Anticommuting sets for the XY model on an infinite chain with bonds up to third neighbours

Each site has a spin ½ with Pauli matrices X, Y, Z, and a string is a product of these. H is the sum of h over all shifts of the site numbers. Enclose the ground-state energy per site, e₀, for
  (a) h = 2X₁X₂ − 2X₁X₃ + X₁X₄ − Y₁Y₂ − Y₁Y₃ − Y₁Y₄
  (b) h = −X₁X₂ − 2X₁X₃ − X₁X₄ − Y₁Y₂ − Y₁Y₃ − Y₁Y₄
  (c) h = −4X₁X₂ − 2X₁X₃ − 4X₁X₄ − Y₁Y₂ − Y₁Y₃ − 2Y₁Y₄

Bounds are rounded outwards (lower ones down, upper ones up). Percentages come from the rounded numbers as printed.

(a) Giving each term its own lowest eigenvalue, e₀ ≥ −8. After averaging the state over shifts, a string and its shifts have the same mean. These terms anticommute:
  X₁X₂ with Y₁Y₃, Y₁Y₄, Y₂Y₃, Y₂Y₄, Y₂Y₅
  X₁X₃ with Y₁Y₂, Y₁Y₄, Y₂Y₃, Y₃Y₄, Y₃Y₅, Y₃Y₆
  X₁X₄ with Y₁Y₂, Y₁Y₃, Y₂Y₄, Y₃Y₄, Y₄Y₅, Y₄Y₆, Y₄Y₇
  Y₁Y₂ with X₂X₃, X₂X₄, X₂X₅
  Y₁Y₃ with X₂X₃, X₃X₄, X₃X₅, X₃X₆
  Y₁Y₄ with X₂X₄, X₃X₄, X₄X₅, X₄X₆, X₄X₇
A sum Σ aP of mutually anticommuting strings squares to Σ a², so it is at least −√(Σ a²). Splitting the terms into such groups,
  2X₁X₂ − Y₁Y₃ ≥ −√(4 + 1) = −√5
  −Y₁Y₂ − 2X₁X₃ ≥ −√(1 + 4) = −√5
  −Y₁Y₄ + X₄X₇ ≥ −√(1 + 1) = −√2
and e₀ ≥ −√2 − 2√5 ≥ −5.8864.

Putting a = ⟨P⟩ gives Σ⟨P⟩² ≤ 1 on any such set. These inequalities can be added with weights, even where the sets overlap. The weighted sets
  5 × {X₁X₃, Y₁Y₂}
  2 × {X₁X₂, Y₁Y₃}
  3 × {X₁X₄, Y₁Y₃}
  4 × {X₁X₂, Y₁Y₄}
  1 × {X₁X₃, Y₁Y₄}
add up to 6⟨X₁X₂⟩² + 6⟨X₁X₃⟩² + 3⟨X₁X₄⟩² + 5⟨Y₁Y₂⟩² + 5⟨Y₁Y₃⟩² + 5⟨Y₁Y₄⟩² ≤ 15. By Cauchy–Schwarz, with each squared coupling divided by its coefficient in that sum,
  ⟨h⟩² ≤ 15·(4/6 + 4/6 + 1/3 + 1/5 + 1/5 + 1/5) = 34,
so e₀ ≥ −√34 ≥ −5.8310.

For an upper bound, take the uniform mixture with X₁X₂ = −1, X₁X₃ = 1, repeated every two sites. Only products of the fixed strings have nonzero means, so ⟨X₁X₄⟩ = ⟨X₂X₃⟩ = ⟨X₂X₅⟩ = −1, ⟨Y₁Y₂⟩ = ⟨Y₁Y₃⟩ = ⟨Y₁Y₄⟩ = ⟨Y₂Y₃⟩ = ⟨Y₂Y₄⟩ = ⟨Y₂Y₅⟩ = 0, ⟨X₂X₄⟩ = 1. The terms of h and of its shift by 1 give e₀ ≤ [2·(−1) − 2 − 1 + 2·(−1) − 2 − 1]/2 = −5.

Hence −5.8310 ≤ e₀ ≤ −5, a gap of 17% of the trial energy's depth below the spectrum's mean (at 0). A ring of 12 sites gives −5.117 (uncertified).

(b) Term by term, e₀ ≥ −7. Grouping the terms,
  −X₁X₂ − Y₁Y₃ ≥ −√(1 + 1) = −√2
  −Y₁Y₂ − 2X₁X₃ ≥ −√(1 + 4) = −√5
  −Y₁Y₄ − X₄X₇ ≥ −√(1 + 1) = −√2
and e₀ ≥ −2√2 − √5 ≥ −5.0645.

The weighted sets
  4 × {X₁X₃, Y₁Y₂}
  1 × {X₁X₂, Y₁Y₃}
  3 × {X₁X₄, Y₁Y₃}
  2 × {X₁X₂, Y₁Y₄}
  2 × {X₁X₃, Y₁Y₄}
add up to 3⟨X₁X₂⟩² + 6⟨X₁X₃⟩² + 3⟨X₁X₄⟩² + 4⟨Y₁Y₂⟩² + 4⟨Y₁Y₃⟩² + 4⟨Y₁Y₄⟩² ≤ 12. By Cauchy–Schwarz,
  ⟨h⟩² ≤ 12·(1/3 + 4/6 + 1/3 + 1/4 + 1/4 + 1/4) = 25,
so e₀ ≥ −5.

For an upper bound, take these blocks side by side (unnormalized, with Z = 1 on ↑), repeated every two sites:
  |↑⟩ + |↓⟩ on site 1, with ⟨X₁⟩ = 1, ⟨Y₁⟩ = 0
  |↑⟩ + |↓⟩ on site 2, with ⟨X₂⟩ = 1, ⟨Y₂⟩ = 0
A term's mean is the product of its parts' means in the blocks. The terms of h and of its shift by 1 give e₀ ≤ [−1 − 2 − 1 − 1 − 2 − 1]/2 = −4.

Hence −5 ≤ e₀ ≤ −4, a gap of 25% of the trial energy's depth below the spectrum's mean (at 0). A ring of 12 sites gives −4.165.

(c) Term by term, e₀ ≥ −14. Grouping the terms,
  −4X₁X₂ − Y₁Y₃ ≥ −√(16 + 1) = −√17
  −Y₁Y₂ − 2X₁X₃ ≥ −√(1 + 4) = −√5
  −2Y₁Y₄ − 4X₄X₇ ≥ −√(4 + 16) = −2√5
and e₀ ≥ −3√5 − √17 ≥ −10.8314.

The weighted sets
  3 × {X₁X₃, Y₁Y₂}
  1 × {X₁X₄, Y₁Y₂}
  4 × {X₁X₄, Y₁Y₃}
  6 × {X₁X₂, Y₁Y₄}
  1 × {Y₁Y₄, X₄X₇}
add up to 6⟨X₁X₂⟩² + 3⟨X₁X₃⟩² + 6⟨X₁X₄⟩² + 4⟨Y₁Y₂⟩² + 4⟨Y₁Y₃⟩² + 7⟨Y₁Y₄⟩² ≤ 15. By Cauchy–Schwarz,
  ⟨h⟩² ≤ 15·(16/6 + 4/3 + 16/6 + 1/4 + 1/4 + 4/7) = 1625/14,
so e₀ ≥ −10.7737.

For an upper bound, take the uniform mixture with X₁X₂ = X₂X₃ = 1, repeated every two sites. Then ⟨X₁X₃⟩ = ⟨X₁X₄⟩ = ⟨X₂X₄⟩ = ⟨X₂X₅⟩ = 1, ⟨Y₁Y₂⟩ = ⟨Y₁Y₃⟩ = ⟨Y₁Y₄⟩ = ⟨Y₂Y₃⟩ = ⟨Y₂Y₄⟩ = ⟨Y₂Y₅⟩ = 0. The terms of h and of its shift by 1 give e₀ ≤ [−4 − 2 − 4 − 4 − 2 − 4]/2 = −10.

Hence −10.7737 ≤ e₀ ≤ −10, a gap of 7.7% of the trial energy's depth below the spectrum's mean (at 0). A ring of 12 sites gives −10.102.